Closed-walk bounds for the Γ-matrix Kitaev model on a bond-depleted square lattice, K = (1, 3, 3)

Spins 3/2, each with five anticommuting Hermitian matrices Γ that square to 1, sit on an infinite square lattice with 1/4 of its bonds removed. Its 2D cell has four sites (A, B1, B2, C), and B1(1,0) is B1 shifted by (1,0) cells. Each cell's six bonds form three symmetry classes:
class 1, K₁ = 1: B1–C, B2–C (making three-site paths)
class 2, K₂ = 3: A–B1(1,0), A–B2(−1,1) (making three-site paths)
class 3, K₃ = 3: A–B1, A–B2(0,1) (making three-site paths)
A site uses a different Γ for each of its bonds in H = Σ K ΓᵢΓⱼ. Bound the ground-state energy per site, e, without assuming a flux sector.

Bounds are rounded outwards (lower ones down, upper ones up), and any percentage after “over” down. Gaps come from the printed bounds.

Kitaev's mapping turns H into free Majorana fermions with conserved bond signs uᵢⱼ = −uⱼᵢ = ±1. For the best signs, e = −⟨|ε|⟩/2, averaged over the eigenvalues ε of Mᵢⱼ = iKuᵢⱼ. Row sums show |ε| ≤ 12. The moments μₙ = ⟨εⁿ⟩ count closed walks, and odd loops cancel against their reverses. Let w₁ be the mean product of iu around these loops, from −1 (π flux) to 1:
w₁: A–B1(1,0)–A(1,0)–B2(0,1), one square a cell
With ΣK² = 36 at A, 19 at B1 and 2 at C,
  μ₂ = 19
  μ₄ = 848 + 162w₁
  μ₆ = 43366 + 17982w₁
  μ₈ = 2376836 + 1488780w₁ + 52812v
where −1 ≤ v ≤ 1 averages the two further loops a cell that 8 steps can trace.

Cauchy–Schwarz gives e ≥ −√μ₂/2 ≥ −2.1795. An even polynomial that touches t = |ε| from above at 2 and 7 uses more:
  18620 + 6015t² − 120t⁴ + t⁶ − 20412t = (t − 2)²(t − 7)²(95 + 18t + t²) ≥ 0.
Averaging gives 20412⟨|ε|⟩ ≤ 74511 − 1458w₁, which is at most 75969, at w₁ = −1. So e ≥ −8441/4536 > −1.8609.

For a trial sector, take u = 1 along each bond as listed, but −1 on A–B1(1,0), repeated in every cell. Then w₁ = −1, and this sector has μ₄ = 686 and μ₆ = 25384. Hölder's inequality gives e ≤ −√(μ₂³/μ₄)/2 ≤ −1.5810, and polynomials under |ε| of degree 8, 12, 16 and 60 give −1.7250, −1.7431, −1.7511 and −1.7575. An uncertified band sum is −1.7578.

Any even polynomial above |ε| on [0, 12] bounds e from below once every loop is given its worst flux. A linear program picks one of each degree, and Sturm's theorem checks it. The last two columns describe the uncertified optimum, and like the gap they use the loop relations.
degree | loop types | e ≥ | with loop relations | relative gap to −1.7575 | touches at t | w₁
2 | 0 | −2.1795 | −2.1795 | 24% | 4.4 | –
4 | 1 | −2.1059 | −2.1059 | 20% | 4.0, 12.0 | −1
6 | 1 | −1.8384 | −1.8384 | 4.6% | 1.9, 6.7 | −0.49
8 | 3 | −1.8356 | −1.8215 | 3.6% | 1.8, 6.7, 12.0 | −0.44
10 | 5 | −1.7668 | −1.7668 | 0.53% | 1.0, 6.1, 7.3 | −1.00
12 | 15 | −1.7668 | −1.7666 | 0.52% | 1.0, 6.1, 7.0, 12.0 | −0.99
14 | 31 | −1.7666 | −1.7653 | 0.44% | 1.0, 3.8, 6.1, 8.0 | −0.99
16 | 80 | −1.7666 | −1.7651 | 0.43% | 1.0, 3.5, 6.1, 7.9 | −0.99
The 4836 loop relations at degree 16 are among the linear inequalities that follow when two loops' signs fix that of a third.

The best lower bound is the table's entry for degree 16 with loop relations, from a separate polynomial that isn't printed. So −1.7651 ≤ e ≤ −1.7575. At degree 16 with the loop relations, w₁ ≥ −0.81 would force e ≥ −1.7573, so over 90% of those squares have π flux.